The first gap of a non-separable two-dimensional optical lattice, without searching the zone

An atom in the infinite continuum has H = −(∂x² + 2∂y²) + V, of period 2π in each coordinate, with

V = −0.6 C₁ − 0.5 C₂ − 0.1 C₃ + 0.1 C₄ − 0.2 C₅
C₁ = cos x
C₂ = cos y
C₃ = cos 2x
C₄ = cos x cos y
C₅ = cos x cos 2y

All quantities are dimensionless, and Eₙ(k) is the nth Bloch level. Bound Δ = min E₂(k) − max E₁(k).

Bounds are rounded outwards (lower ones down, upper ones up). Percentages and bounds on Δ come from the printed numbers.

First compare with separable potentials. For factors in [−1, 1], a product falls short of 1 by at most the sum of their shortfalls, and is at most the mean of their squares. Both bounds are exact at the origin:

−1 + cos x + cos y ≤ C₄ ≤ 1/2 + (1/4) cos 2x + (1/4) cos 2y
−1 + cos x + cos 2y ≤ C₅ ≤ 1/2 + (1/4) cos 2x + (1/4) cos 4y
V ≥ V₋ = −0.2 − 0.5 cos x − 0.15 cos 2x − 0.4 cos y − 0.05 cos 4y
V ≤ V₊ = 0.25 − 0.8 cos x − 0.075 cos 2x − 0.5 cos y − 0.175 cos 2y

Their bands are sums of one-dimensional bands, whose edges are periodic or antiperiodic levels. Leaving out the constants:

axis | V₋: band 1 starts above | V₋: band 2 starts above | V₊: band 1 ends below
x | −0.128 | 0.480 | −0.229
y | −0.040 | 0.689 | 0.223

So E₁ ≤ 0.25 − 0.229 + 0.223 = 0.244 and, exciting along x, E₂ ≥ −0.2 + 0.48 − 0.04 = 0.24. These bounds overlap, so they don't decide whether there is a gap.

Next put walls at x, y = ±π. Every Bloch state is allowed by free (Neumann) walls, and every state within hard (Dirichlet) walls obeys any Bloch condition. So at all k, E₂ is at least the second free level N₂, and E₁ at most the first hard level D₁. The box's states separate by parity. Term by term V ≥ −(0.6×1 + 0.5×1 + 0.1×1 + 0.1×1 + 0.2×1) = −1.5, and subdividing the cell proves V ≥ v = −1.31.

The factor cosⁿ(x/2) vanishes on the walls, and has ⟨−∂x²⟩ = n²/(8n − 4) and ⟨cos hx⟩ = n!²/[(n − h)!(n + h)!]. The product with n = 2 and 1 has kinetic energy 1/3 + 1/2, and ⟨C₁⟩ = 2/3, ⟨C₂⟩ = 1/2, ⟨C₃⟩ = 1/6, ⟨C₄⟩ = 1/3 and ⟨C₅⟩ = 0. So D₁ ≤ 0.200, which with the bound from V₋ gives Δ ≥ 0.04.

N₂ is the least of the second all-even free level and the other parities' lowest ones. To see how one is bounded, take the lowest that is odd only in x.

function | kinetic energy t | mean square
f₁ = sin(x/2) | 0.25 | 1/2
f₂ = sin(3x/2) | 2.25 | 1/2
f₃ = sin(x/2) cos y | 2.25 | 1/4
f₄ = sin(3x/2) cos y | 4.25 | 1/4
f₅ = sin(5x/2) | 6.25 | 1/2
f₆ = sin(5x/2) cos y | 8.25 | 1/4
f₇ = sin(x/2) cos 2y | 8.25 | 1/4
f₈ = sin(3x/2) cos 2y | 10.25 | 1/4
f₉ = sin(x/2) cos 3y | 18.25 | 1/4
f₁₀ = sin(3x/2) cos 3y | 20.25 | 1/4

C₁f₁ = −(1/2) f₁ + (1/2) f₂
C₂f₁ = f₃
C₃f₁ = −(1/2) f₂ + (1/2) f₅
C₄f₁ = −(1/2) f₃ + (1/2) f₄
C₅f₁ = −(1/2) f₇ + (1/2) f₈
Vf₁ = 0.3 f₁ − 0.25 f₂ − 0.55 f₃ + 0.05 f₄ − 0.05 f₅ + 0.1 f₇ − 0.1 f₈
C₁f₃ = −(1/2) f₃ + (1/2) f₄
C₂f₃ = (1/2) f₁ + (1/2) f₇
C₃f₃ = −(1/2) f₄ + (1/2) f₆
C₄f₃ = −(1/4) f₁ + (1/4) f₂ − (1/4) f₇ + (1/4) f₈
C₅f₃ = −(1/4) f₃ + (1/4) f₄ − (1/4) f₉ + (1/4) f₁₀
Vf₃ = −0.275 f₁ + 0.025 f₂ + 0.35 f₃ − 0.3 f₄ − 0.05 f₆ − 0.275 f₇ + 0.025 f₈ + 0.05 f₉ − 0.05 f₁₀

Orthogonal to f₁ and f₃, H ≥ t + v ≥ 2.25 − 1.31 = 0.94. So E = 0.37 is a lower bound if the Schur complement of H − E on f₁ and f₃ is nonnegative. Each other function lowers that by at most the product of its couplings over t + v − E, which leaves 1/2 × [[a, b], [b, c]], with
a = 0.18 − 0.0625/0.57 − 0.00125/2.57 − 0.0025/4.57 − 0.005/6.57 − 0.005/8.57 ≥ 0.067
c = 1.115 − 0.000625/0.57 − 0.045/2.57 − 0.0390625/6.57 − 0.0003125/8.57 − 0.00125/16.57 − 0.00125/18.57 ≥ 1.09
|b| = |−0.275 + 0.00625/0.57 + 0.0075/2.57 + 0.01375/6.57 + 0.00125/8.57| ≤ 0.259
As a > 0 and ac ≥ b², this level is at least 0.37. That is above the 0.24 from V₋.

In large bases of sines and cosines, Ritz's method and a Schur complement, with V ≥ −1.31 on the omitted functions, give:

walls | first function | its energy | lowest level | second level
free | 1 | 0 | [−0.223, −0.222] | [1.017, 1.018]
free | sin(y/2) | 0.75 | [0.545, 0.546] | –
free | sin(x/2) | 0.55 | [0.44377, 0.44378] | –
free | sin(x/2) sin(y/2) | 1.325 | [1.253, 1.254] | –
hard | cos(x/2) cos(y/2) | 0.225 | [0.15885, 0.15886] | –

So N₂ ≥ 0.44377, from the sin(x/2) level, D₁ ≤ 0.15886, and Δ ≥ 0.28491. Conversely, E₂ ≤ 0.44378 at k = (1/2, 0) and E₁ ≥ 0.15885 at (1/2, 1/2), so Δ ≤ 0.28493. Reflected in the walls, a box's states are Bloch states, and here the walls lose nothing within the precision. Smaller bases, with at least one function for each level, fall short of that upper bound on Δ as follows.

kinetic energy up to | free functions | N₂ ≥ | D₁ ≤ | Δ ≥ | relative shortfall | time
1 | 5 | −0.08 | 0.23 | −0.31 | 209% | 8 ms
2.5 | 9 | 0.442 | 0.226 | 0.216 | 24% | 25 ms
5 | 16 | 0.4433 | 0.1618 | 0.2815 | 1.2% | 32 ms
10 | 28 | 0.44370 | 0.15950 | 0.28420 | 0.26% | 21 ms
20 | 51 | 0.44377 | 0.15886 | 0.28491 | 0.0070% | 9 ms

Moving one pair of walls to 0 and 2π gives N₂ ≥ −0.154 and D₁ ≤ 0.732 for x; N₂ ≥ 0.086 and D₁ ≤ 0.608 for y. Each of these fails to separate the bands.